Matching powers in a factorization for a sextic potential on the line

(a) A particle on the line has H = −d²/dx² + V with V = x⁶/4 + |x|⁵ + 2x⁴ + 2|x|³ − 2|x| (ħ²/2m = 1). E₀ is its lowest energy. Choose the factorization so as to cancel as much of V as possible. Does it give E₀ exactly?
(b) As in (a), with V = 9x⁶/4 + 3|x|⁵ + 4x⁴ + 2|x|³ − 3x² − 2|x|.
(c) As in (a), with V = 4x⁶ + 4|x|⁵ + 5x⁴ + 2|x|³ − 9x²/2 − 2|x|.

Bounds are rounded outwards (lower ones down, upper ones up). Gaps and percentages come from the rounded numbers as printed.

(a) The ground state has no node, so work among even states. By symmetry all formulas are written for x > 0.

For real W(x), integrating ‖ψ′ + Wψ‖² by parts gives H = A†A + U, with A = d/dx + W and U = V + W′ − W² (W(0) = 0 leaves no boundary term). As A†A ≥ 0, E₀ ≥ inf U, and a number lies under U if the difference can be written with no negative term. Take W = ax³ + bx² + kx, and cancel the coefficients in U of
  x⁶: 1/4 − a² = 0, take a = 1/2
  x⁵: 1 − 2ab = 1 − b = 0, so b = 1
  x⁴: −2ak − b² + 2 = 1 − k = 0, so k = 1

With W = x³/2 + x² + x,
  W′ = 3x²/2 + 2x + 1 and W² = x⁶/4 + x⁵ + 2x⁴ + 2x³ + x²
  U = x²/2 + 1
  U − 1 = x²/2 ≥ 0
so E₀ ≥ 1, though not with equality, as U isn't constant.

It pays to cancel less. For W = x³/2 + 15x²/16 + 9x/8,
  W′ = 3x²/2 + 15x/8 + 9/8 and W² = x⁶/4 + 15x⁵/16 + 513x⁴/256 + 135x³/64 + 81x²/64
  U = x⁵/16 − x⁴/256 − 7x³/64 + 15x²/64 − x/8 + 9/8
  U − 11/10 = (5/32)(x − 2/5)² + x²(x − 1)²(x/16 + 17/224) + (81/1792)x²(x − 2/9)² ≥ 0
so E₀ ≥ 11/10 = 1.1.

Upper bound. The mean energy of any trial state is at least E₀. The state ψ = e^(−a²x²/2) has ⟨xⁿ⁺²⟩/⟨xⁿ⟩ = (n + 1)/(2a²) and ⟨x⟩ = 1/(√π·a), and kinetic energy a²/2. So ⟨H⟩ = a²/2 + 15/(32a⁶) + 2/(√π·a⁵) + 3/(2a⁴) + 2/(√π·a³) − 2/(√π·a), which has a minimum near a = 1.52, and a = 3/2 gives E₀ ≤ 9/8 + 10/243 + 64/(243√π) + 8/27 + 16/(27√π) − 4/(3√π) < 1.194.

So 1.100 ≤ E₀ ≤ 1.194, a gap of 5.4% of the zero-point energy (1.74). Numerically (uncertified) E₀ ≈ 1.1196. On the same scale the lower bounds 1.000 and 1.100 miss it by 6.9% and 1.1%, and the upper by 4.3%.

(b) Take W = ax³ + bx² + kx, and cancel the coefficients in U of
  x⁶: 9/4 − a² = 0, take a = 3/2
  x⁵: 3 − 2ab = 3 − 3b = 0, so b = 1
  x⁴: −2ak − b² + 4 = 3 − 3k = 0, so k = 1

With W = 3x³/2 + x² + x,
  W′ = 9x²/2 + 2x + 1 and W² = 9x⁶/4 + 3x⁵ + 4x⁴ + 2x³ + x²
  U = x²/2 + 1
  U − 1 = x²/2 ≥ 0
so E₀ ≥ 1, though not with equality, as U isn't constant.

It pays to cancel less. For W = 17x³/12 + x² + 13x/12,
  W′ = 17x²/4 + 2x + 13/12 and W² = 289x⁶/144 + 17x⁵/6 + 293x⁴/72 + 13x³/6 + 169x²/144
  U = 35x⁶/144 + x⁵/6 − 5x⁴/72 − x³/6 + 11x²/144 + 13/12
  U − 13/12 = x²(x − 1/2)²(35x²/144 + 59x/144 + 161/576) + x³/96 + 5x²/768 ≥ 0
so E₀ ≥ 13/12 > 1.083.

Upper bound. The state ψ = e^(−a²x²/2) has ⟨xⁿ⁺²⟩/⟨xⁿ⟩ = (n + 1)/(2a²) and ⟨x⟩ = 1/(√π·a), and kinetic energy a²/2. So ⟨H⟩ = a²/2 + 135/(32a⁶) + 6/(√π·a⁵) + 3/a⁴ + 2/(√π·a³) − 3/(2a²) − 2/(√π·a), which has a minimum near a = 1.68, and a = 5/3 gives E₀ ≤ 25/18 + 19683/100000 + 1458/(3125√π) + 243/625 + 54/(125√π) − 27/50 − 6/(5√π) < 1.265.

So 1.083 ≤ E₀ ≤ 1.265, a gap of 8.2% of the zero-point energy (2.22). Numerically (uncertified) E₀ ≈ 1.1016. On the same scale the lower bounds 1.000 and 1.083 miss it by 4.6% and 0.84%, and the upper by 7.4%.

(c) Take W = ax³ + bx² + kx, and cancel the coefficients in U of
  x⁶: 4 − a² = 0, take a = 2
  x⁵: 4 − 2ab = 4 − 4b = 0, so b = 1
  x⁴: −2ak − b² + 5 = 4 − 4k = 0, so k = 1

With W = 2x³ + x² + x,
  W′ = 6x² + 2x + 1 and W² = 4x⁶ + 4x⁵ + 5x⁴ + 2x³ + x²
  U = x²/2 + 1
  U − 1 = x²/2 ≥ 0
so E₀ ≥ 1, though not with equality, as U isn't constant.

It pays to cancel less. For W = 23x³/12 + x² + 13x/12,
  W′ = 23x²/4 + 2x + 13/12 and W² = 529x⁶/144 + 23x⁵/6 + 371x⁴/72 + 13x³/6 + 169x²/144
  U = 47x⁶/144 + x⁵/6 − 11x⁴/72 − x³/6 + 11x²/144 + 13/12
  U − 16/15 = (x − 2/3)²(47x⁴/144 + 65x³/108 + 17x²/40 + 9x/80 + 3/80) + 43x⁴/540 + 389x³/19440 ≥ 0
so E₀ ≥ 16/15 > 1.066.

Upper bound. The state ψ = e^(−a²x²/2) has ⟨xⁿ⁺²⟩/⟨xⁿ⟩ = (n + 1)/(2a²) and ⟨x⟩ = 1/(√π·a), and kinetic energy a²/2. So ⟨H⟩ = a²/2 + 15/(2a⁶) + 8/(√π·a⁵) + 15/(4a⁴) + 2/(√π·a³) − 9/(4a²) − 2/(√π·a), which has a minimum near a = 1.75, and a = 5/3 gives E₀ ≤ 25/18 + 2187/6250 + 1944/(3125√π) + 243/500 + 54/(125√π) − 81/100 − 6/(5√π) < 1.333.

So 1.066 ≤ E₀ ≤ 1.333, a gap of 11% of the zero-point energy (2.47). Numerically (uncertified) E₀ ≈ 1.0955. On the same scale the lower bounds 1.000 and 1.066 miss it by 3.9% and 1.2%, and the upper by 9.6%.